# Second-order perturbation theory made rigorous with dressed annihilators: one C–C π bond and one C–H σ bond of the cation C=C[NH3+] with its C1–H4 and C1–H5 bonds stretched to 1.20 Å

The cation C₂H₆N⁺ (SMILES C=C[NH3+], with its heavy atoms numbered from the left), with its C1–H4 and C1–H5 bonds stretched from 1.08 to 1.20 Å. Bond lengths in Å: C1–C2 1.31. We keep 4 electrons in 4 localized RHF/cc-pVDZ orbitals, and freeze the other 20. Filled in the mean field: 1 = σ(C1–H5), 2 = π(C1–C2). Empty: 3 = π*(C1–C2), 4 = σ*(C1–H5).

H = Σ h_pq E_pq + ½ Σ (pq|rs) (E_pq E_rs − δ_qr E_ps), where E_pq = a†_p↑ a_q↑ + a†_p↓ a_q↓. It is defined by these rounded integrals, in millihartree, with h_pq = h_qp and (pq|rs) = (qp|rs) = (rs|pq). Any others are zero.
h11 = −2196, h22 = −1768, h33 = −1536, h44 = −1428, h14 = −152, h23 = −166
(11|11) = 666, (11|22) = 355, (11|33) = 407, (11|44) = 618, (22|22) = 464, (22|33) = 468, (22|44) = 345, (33|33) = 507, (33|44) = 395, (44|44) = 628
(12|12) = 14, (13|13) = 27, (14|14) = 155, (23|23) = 134, (24|24) = 9, (34|34) = 19
(11|14) = 15, (11|23) = 102, (22|14) = 74, (22|23) = −19, (33|14) = 96, (33|23) = 14, (44|14) = −14, (44|23) = 98
(12|13) = 18, (12|24) = 10, (12|34) = 14, (13|24) = 13, (13|34) = 20, (14|23) = 37, (24|34) = 13

Proved bounds are rounded outwards, and the gaps between them come from the printed numbers. Means, estimates and other approximate numbers below are rounded one at a time, so a list of them can miss its exact total in the last digit, and one that shows as zero may just be small.

The aim is to bound the lowest energy E of 4 electrons from below. The plan, which follows Hastings, is to square operators that annihilate the ground state to first order in the repulsion. Write E12 for E_pq with p = 1 and q = 2, n1 = E11, T12 = E12 + E21, a1 = a_1↑ and |A|² = A†A.

## Normal order about the mean field

The mean-field determinant Φ = |2200⟩ has the energy −5406, which is worked out below. Let i and j run over its filled orbitals and a and b over its empty ones, and count holes and excited electrons by x1 = 2 − n1, x2 = 2 − n2, x3 = n3 and x4 = n4. Then
H = −5406 + F + V + V† + W,
where V = ½ Σ (ia|jb) E_ai E_bj excites two electrons:
V = 13.5 E31² + 13 E31E42 + 77.5 E41² + 37 E41E32 + 67 E32² + 4.5 E42²
W is the rest of the repulsion, written with operators X_pq (p ≤ q) that give zero on Φ: the de-excitations E_ia, the T_ij and T_ab, and δn_p, which is n_p less its value in Φ. It is Σ (pq|rs) X_pq† X_rs, with a factor ½ on each term in which neither X is a de-excitation. That leaves a one-electron operator F. It is the Fock operator, measured from Φ,
834 x1 + 608 x2 + 53 x3 + 334 x4 + T14 + T23
less the self-repulsion that W gives to a single hole or excited electron, which is ½ Σ_k (ik|kj) or ½ Σ_c (ac|cb), summed over the orbitals on its own side:
F = 494 x1 + 369 x2 − 210 x3 + 10.5 x4 + T14 + T23

## A trial state

H is small enough to diagonalize numerically, so we use the ground state and its energy to choose a short trial state, allowing up to seven configurations and 26 determinants in all. For an upper bound, mix these configurations, where |2200⟩ means a†_1↑ a†_1↓ a†_2↑ a†_2↓ acting on the vacuum, and so on:
φ1 = |2200⟩
φ2 = |2020⟩
φ3 = |0202⟩
φ4 = |↑↓↑↓⟩ − |↑↓↓↑⟩ − |↓↑↑↓⟩ + |↓↑↓↑⟩
φ5 = |0022⟩
φ6 = |0220⟩
The determinant |2200⟩ has the energy −2·2196 − 2·1768 + 666 + 464 + 4·355 − 2·14 = −5406. By the Slater–Condon rules, the lower triangle of ⟨φi|H + 5406|φj⟩ is
φ1: 0
φ2: 134, 689
φ3: 155, 0, 1468
φ4: −100, −18, −18, 3746
φ5: 0, 155, 134, −100, 2155
φ6: 27, 14, 19, 30, 9, 1373
Take ψ = 200 φ1 − 37 φ2 − 21 φ3 + 5 φ4 + 4 φ5 − 3 φ6. Then ⟨ψ|H + 5406|ψ⟩ = −1844050 and ⟨ψ|ψ⟩ = 41935, so E ≤ −5406 − 1844050/41935 ≤ −5449.9.

For comparison, second-order perturbation theory lowers the energy by Σ (ia|jb)(2 (ia|jb) − (ib|ja))/(ε_a + ε_b − ε_i − ε_j). With the diagonal of the Fock matrix as ε, and one term for each set of orbitals, that is 729/1774 + 4228/1829 + 24025/2336 + 17956/1322 + 81/1884 ≈ 26.6. It is an estimate, and not a bound in either direction.

## Dropping the rest of the repulsion

W gives zero on Φ, so dropping it costs nothing at first order. But it has to be nonnegative, and the factor ½, or the rounding of the integrals, can spoil that. Here |E24|² has the coefficient 9, T34² has 9.5 and each of their cross terms 13, whose square is more than the product. Add a little of some |X|², and pay for that out of F, using |E_ia|² ≤ x_i + x_a, δn_p² ≤ 2 x_p, and T_pq² ≤ 2 x_p + 2 x_q for two filled or two empty orbitals. Where W has some to spare, it can give to F instead, because an integer q has q² ≥ ±q. We tune these amounts numerically for the best bound, together with the weights of the squares in the next section.

Since the δn add up to zero, δn4 can be eliminated, and an exact Cholesky factorization of the coefficients then shows that
W + 8 δn4² + 6 T12² + 14|E13|² + 11|E24|² + 7 T34² − 20 δn1² − 5 δn2² − 2 δn3² ≥ 0.
The terms after W are at most 6 x1 + 18 x2 + 26 x3 + 41 x4, which comes out of F.

## Dressing the annihilators

To first order the ground state is (1 − ½ Σ t_iajb E_ai E_bj) Φ, for some amplitudes t. To that order it is annihilated by a_a + θ_a and by a_i† + θ_i, where
θ_a = Σ t_iajb a_i E_bj (summed over i, j, b) and θ_i = −Σ t_iajb a_a† E_bj (summed over a, j, b).
Square each of these with a weight w_p, and add its partner w_p |θ_p†|², and the same for spin down. The squares contain w_p x_p, which comes out of F. Their cross terms add up to exactly V + V† if
t_iajb = (ia|jb)/(w_i + w_a + w_j + w_b).
What remains is the anticommutator w_p (θ†θ + θθ†), in which the partner has cancelled the terms with six fermion operators. To bound it, expand θ = Σ c_m m, where each m is a different product of three operators that create holes or excited electrons. Each m†m + mm† is at most 1. If m and m′ have no factor in common, m† anticommutes with m′. If they share one or two factors, their cross terms are at most ½ |c c′| or |c c′| times the number of holes and excited electrons in the spin orbitals that they don't share.

The constants add up to the second-order formula with w_a in place of ε_a and −w_i in place of ε_i, so the weights should be as large as F allows. Its coefficients of x, after paying for W, are (488, 351, −236, −30.5). There are as many holes as excited electrons, so a chemical potential can move any amount from one side to the other. Only the sums w_i + w_a matter, and the tightest limit is about w2 + w3 ≤ 115. It can be worth exceeding a limit, but then the leftover one-electron operator goes negative, and that is paid for below. To avoid that, some must also be kept back for the cross terms, and a term b T_pq between two filled or two empty orbitals needs the amounts kept back from them to have a product of about b² or more. We alternate between tuning and adjusting what is kept back for the cross terms, and stop after three adjustments. Tuning the weights numerically, together with the changes to W, gives
w1 = 179, w2 = 40, w3 = 40, w4 = 241
The second-order formula then gives 729/438 + 4228/500 + 24025/840 + 17956/160 + 81/562 ≈ 151.1.
With Σ for the sum over the two spins, and rounding up,
θ1 = −(27/438) a3†E31 − (13/500) a3†E42 − (155/840) a4†E41 − (37/500) a4†E32
179 Σ (θ1†θ1 + θ1θ1†) ≤ 16.6 + 3.3 x1 + 4.2 x2 + 6.3 x3 + 5.9 x4
θ2 = −(37/500) a3†E41 − (134/160) a3†E32 − (13/500) a4†E31 − (9/562) a4†E42
40 Σ (θ2†θ2 + θ2θ2†) ≤ 56.9 + 2.8 x1 + 2.6 x2 + 3.2 x3 + 3.3 x4
θ3 = (27/438) a1E31 + (13/500) a1E42 + (37/500) a2E41 + (134/160) a2E32
40 Σ (θ3†θ3 + θ3θ3†) ≤ 57.1 + 5 x1 + 4.9 x2 + 2.7 x3 + 2.9 x4
θ4 = (155/840) a1E41 + (37/500) a1E32 + (13/500) a2E31 + (9/562) a2E42
241 Σ (θ4†θ4 + θ4θ4†) ≤ 20.7 + 5.1 x1 + 5.7 x2 + 4.8 x3 + 3.6 x4

Subtracting all this leaves the one-electron operator
292.8 x1 + 293.6 x2 − 293 x3 − 287.2 x4 + T14 + T23
It is zero in Φ. Filling the lowest eigenvectors of its matrix, with their eigenvalues bounded in exact arithmetic, shows that it is never below −1.9. Hence
E ≥ −5406 − 16.6 − 56.9 − 57.1 − 20.7 − 1.9 = −5559.2

The lower bound is at most 109.3 below the upper bound. Evaluating each nonnegative part in ψ shows where that slack lies.

| part | slack |
| --- | --- |
| the squares of the dressed operators | 76.6 |
| their partners | 4.3 |
| the bounds on the anticommutators | 3.7 |
| the dropped W, and the bounds on the terms added to it | 22.6 |
| the leftover one-electron operator | 2.1 |

We also tried keeping parts of |E14|² and |E23|² back from W and dressing them too, but that raised the bound by only about 13, so we stay with the simpler proof. For such a try we roughly estimate each de-excitation's gain, and take up to four, in the order of their orbitals, from those whose estimates are over 8% of the largest.

## Result

So −5559.2 ≤ E ≤ −5449.9 is proved for this Hamiltonian. The window is 109.3 millihartree wide, against the 43.9 by which the upper bound lies below the mean-field determinant. Diagonalizing in floating point gives E ≈ −5450.4, which isn't part of the proof.

# The same method for one C–H σ bond and one lone pair of the anion [CH2-]CC

The anion C₃H₇⁻ (SMILES [CH2-]CC, with its heavy atoms numbered from the left). Bond lengths in Å: C1–H5 1.13. We keep 4 electrons in 3 localized RHF/def2-SVP orbitals, and freeze the other 22. Filled in the mean field: 1 = σ(C1–H5), 2 = sp(C1). Empty: 3 = σ*(C1–H5).

H = Σ h_pq E_pq + ½ Σ (pq|rs) (E_pq E_rs − δ_qr E_ps), where E_pq = a†_p↑ a_q↑ + a†_p↓ a_q↓. It is defined by these rounded integrals, in millihartree, with h_pq = h_qp and (pq|rs) = (qp|rs) = (rs|pq). Any others are zero.
h11 = −1774, h22 = −1393, h33 = −1032, h12 = −111, h13 = −163, h23 = −58
(11|11) = 654, (11|22) = 402, (11|33) = 606, (22|22) = 556, (22|33) = 444, (33|33) = 621
(12|12) = 24, (13|13) = 148, (23|23) = 31
(11|12) = 14, (11|13) = −11, (11|23) = 34, (22|12) = 28, (22|13) = 97, (22|23) = 3, (33|12) = 12, (33|13) = 21, (33|23) = 23
(12|13) = 14, (12|23) = 20, (13|23) = −6

The aim is to bound the lowest energy E of 4 electrons from below.

## Normal order about the mean field

The mean-field determinant Φ = |220⟩ has the energy −3564, which is worked out below. Let i and j run over its filled orbitals and a and b over its empty ones, and count holes and excited electrons by x1 = 2 − n1, x2 = 2 − n2 and x3 = n3. Then
H = −3564 + F + V + V† + W,
where V = ½ Σ (ia|jb) E_ai E_bj excites two electrons:
V = 74 E31² − 6 E31E32 + 15.5 E32²
W is the rest of the repulsion, written with operators X_pq (p ≤ q) that give zero on Φ: the de-excitations E_ia, the T_ij and T_ab, and δn_p, which is n_p less its value in Φ. That leaves a one-electron operator F. It is the Fock operator, measured from Φ,
340 x1 + 57 x2 + 889 x3 − 69 T12 − T23
less the self-repulsion that W gives to a single hole or excited electron, which is ½ Σ_k (ik|kj) or ½ Σ_c (ac|cb), summed over the orbitals on its own side:
F = x1 − 233 x2 + 578.5 x3 − 48 T12 − T23

## A trial state

H is small enough to diagonalize numerically, so we use the ground state and its energy to choose a short trial state, allowing up to seven configurations and 26 determinants in all. For an upper bound, mix these configurations, where |220⟩ means a†_1↑ a†_1↓ a†_2↑ a†_2↓ acting on the vacuum, and so on:
φ1 = |220⟩
φ2 = |022⟩
φ3 = |202⟩
The determinant |220⟩ has the energy −2·1774 − 2·1393 + 654 + 556 + 4·402 − 2·24 = −3564. By the Slater–Condon rules, the lower triangle of ⟨φi|H + 3564|φj⟩ is
φ1: 0
φ2: 148, 1605
φ3: 31, 24, 1355
Take ψ = 100 φ1 − 9 φ2 − 2 φ3. Then ⟨ψ|H + 3564|ψ⟩ = −142511 and ⟨ψ|ψ⟩ = 10085, so E ≤ −3564 − 142511/10085 ≤ −3578.1.

For comparison, second-order perturbation theory lowers the energy by Σ (ia|jb)(2 (ia|jb) − (ib|ja))/(ε_a + ε_b − ε_i − ε_j). With the diagonal of the Fock matrix as ε, and one term for each set of orbitals, that is 21904/2458 + 72/2175 + 961/1892 ≈ 9.5.

## Dropping the rest of the repulsion

W gives zero on Φ, so dropping it costs nothing at first order. But it has to be nonnegative, and the factor ½, or the rounding of the integrals, can spoil that. Here T12² has the coefficient 12, |E23|² has 31 and each of their cross terms 20, whose square is more than the product. Add a little of some |X|², and pay for that out of F, using |E_ia|² ≤ x_i + x_a, δn_p² ≤ 2 x_p, and T_pq² ≤ 2 x_p + 2 x_q for two filled or two empty orbitals. Where W has some to spare, it can give to F instead, because an integer q has q² ≥ ±q.

Since the δn add up to zero, δn3 can be eliminated, and an exact Cholesky factorization of the coefficients then shows that
W + 5 T12² + 4|E23|² − 6 δn1² − 20 δn2² − 14 δn3² − 20(δn1 + δn3)² ≥ 0.
Use (δn1 + δn3)² ≥ −x1 + x3. The terms after W are at most 24 x1 − 6 x2 − 30 x3, which comes out of F.

## Dressing the annihilators

The constants add up to the second-order formula with w_a in place of ε_a and −w_i in place of ε_i, so the weights should be as large as F allows. Its coefficients of x, after paying for W, are (−23, −227, 608.5). Only the sums w_i + w_a matter, and the tightest limit is about w2 + w3 ≤ 381.5. It can be worth exceeding a limit, but then the leftover one-electron operator goes negative, and that is paid for below. Tuning the weights numerically, together with the changes to W, gives
w1 = 430, w2 = 130, w3 = 130
The second-order formula then gives 21904/1120 + 72/820 + 961/520 ≈ 21.5.
With Σ for the sum over the two spins, and rounding up,
θ1 = −(148/1120) a3†E31 + (6/820) a3†E32
430 Σ (θ1†θ1 + θ1θ1†) ≤ 15.1 + 0.5 x1 + 0.5 x2
θ2 = (6/820) a3†E31 − (31/520) a3†E32
130 Σ (θ2†θ2 + θ2θ2†) ≤ 1 + 0.1 x1 + 0.1 x2
θ3 = (148/1120) a1E31 − (6/820) a1E32 − (6/820) a2E31 + (31/520) a2E32
130 Σ (θ3†θ3 + θ3θ3†) ≤ 5.5 + 1.4 x1 + 1.4 x2

Subtracting all this leaves the one-electron operator
−455 x1 − 359 x2 + 478.5 x3 − 48 T12 − T23
It is zero in Φ. Filling the lowest eigenvectors of its matrix, with their eigenvalues bounded in exact arithmetic, shows that it is never below −0.1. Hence
E ≥ −3564 − 15.1 − 1 − 5.5 − 0.1 = −3585.7

The lower bound is at most 7.6 below the upper bound.

| part | slack |
| --- | --- |
| the squares of the dressed operators | 2.9 |
| their partners | 0.2 |
| the bounds on the anticommutators | 0.2 |
| the dropped W, and the bounds on the terms added to it | 3.8 |
| the leftover one-electron operator | 0.6 |
| rounding of the total and of the rows above | −0.1 |

## Dressing the de-excitations too

The squares would vanish on the ground state, to first order, if their amplitudes were right. But moving the pair from 1 to 3 has t ≈ 0.13, against 0.090 in ψ, because its denominator is too small. The dropped W contains (ia|ia) |E_ia|², which repels the state in which both electrons have moved from i to a. So keep a part k |E_ia|² back from W, and dress it as well. Between the occupations (2, 0) and (0, 2) of i and a, |E_ia|² + t (E_ai² + E_ia²) + 2t² is at least the square 2 (t, 1)ᵀ(t, 1), and elsewhere it is nonnegative. That adds 2k to the denominator D = 2 w_i + 2 w_a of this one amplitude. If all of K = (ia|ia) could be kept, the gain would be K²/D − K²/(D + 2K).

| i → a | K | D | estimated gain |
| --- | --- | --- | --- |
| 1 → 3 | 148 | 1120 | 4.1 |
| 2 → 3 | 31 | 520 | 0.2 |

But the more is kept, the more it costs to keep the rest of W nonnegative. In this step we consider only the de-excitations whose estimated gains are over 8% of the largest, and at most the first four of those. Try it for 1 → 3. Tuning everything again gives k = 71 for 1 → 3.

Since the δn add up to zero, δn3 can be eliminated, and an exact Cholesky factorization of the coefficients then shows that
W − 71|E13|² + 2 δn1² + 6 T12² + |E23|² − 11 δn2² − 15 δn3² − 11(δn1 + δn3)² ≥ 0.
Use (δn1 + δn3)² ≥ −x1 + x3. Apart from those kept back, the terms after W are at most 27 x1 + 2 x2 − 25 x3, which comes out of F.

The weights from the same tuning are
w1 = 420, w2 = 129, w3 = 129
for which the second-order formula gives 21904/1240 + 72/807 + 961/516 ≈ 19.6.
With the new denominators in the θ,
420 Σ (θ1†θ1 + θ1θ1†) ≤ 12.1 + 0.4 x1 + 0.4 x2
129 Σ (θ2†θ2 + θ2θ2†) ≤ 1 + 0.1 x1 + 0.1 x2
129 Σ (θ3†θ3 + θ3θ3†) ≤ 4.7 + 1.3 x1 + 1.3 x2
71 (|E13|² + (148/1240)(E31² + E13²)) ≥ −2.1

Subtracting all this leaves the one-electron operator
−447.8 x1 − 365.8 x2 + 474.5 x3 − 48 T12 − T23
It is zero in Φ. Filling the lowest eigenvectors of its matrix, with their eigenvalues bounded in exact arithmetic, shows that it is never below −0.1. Hence
E ≥ −3564 − 12.1 − 1 − 4.7 − 2.1 − 0.1 = −3584

The lower bound is at most 5.9 below the upper bound.

| part | slack |
| --- | --- |
| the squares of the dressed operators | 1.8 |
| their partners | 0.1 |
| the bounds on the anticommutators | 0.3 |
| the dressed E13 | 0.2 |
| the dropped W, and the bounds on the terms added to it | 2.8 |
| the leftover one-electron operator | 0.6 |
| rounding of the total and of the rows above | 0.1 |

## Result

So −3584.0 ≤ E ≤ −3578.1 is proved for this Hamiltonian. The window is 5.9 millihartree wide, against the 14.1 by which the upper bound lies below the mean-field determinant. Diagonalizing in floating point gives E ≈ −3578.4, which isn't part of the proof.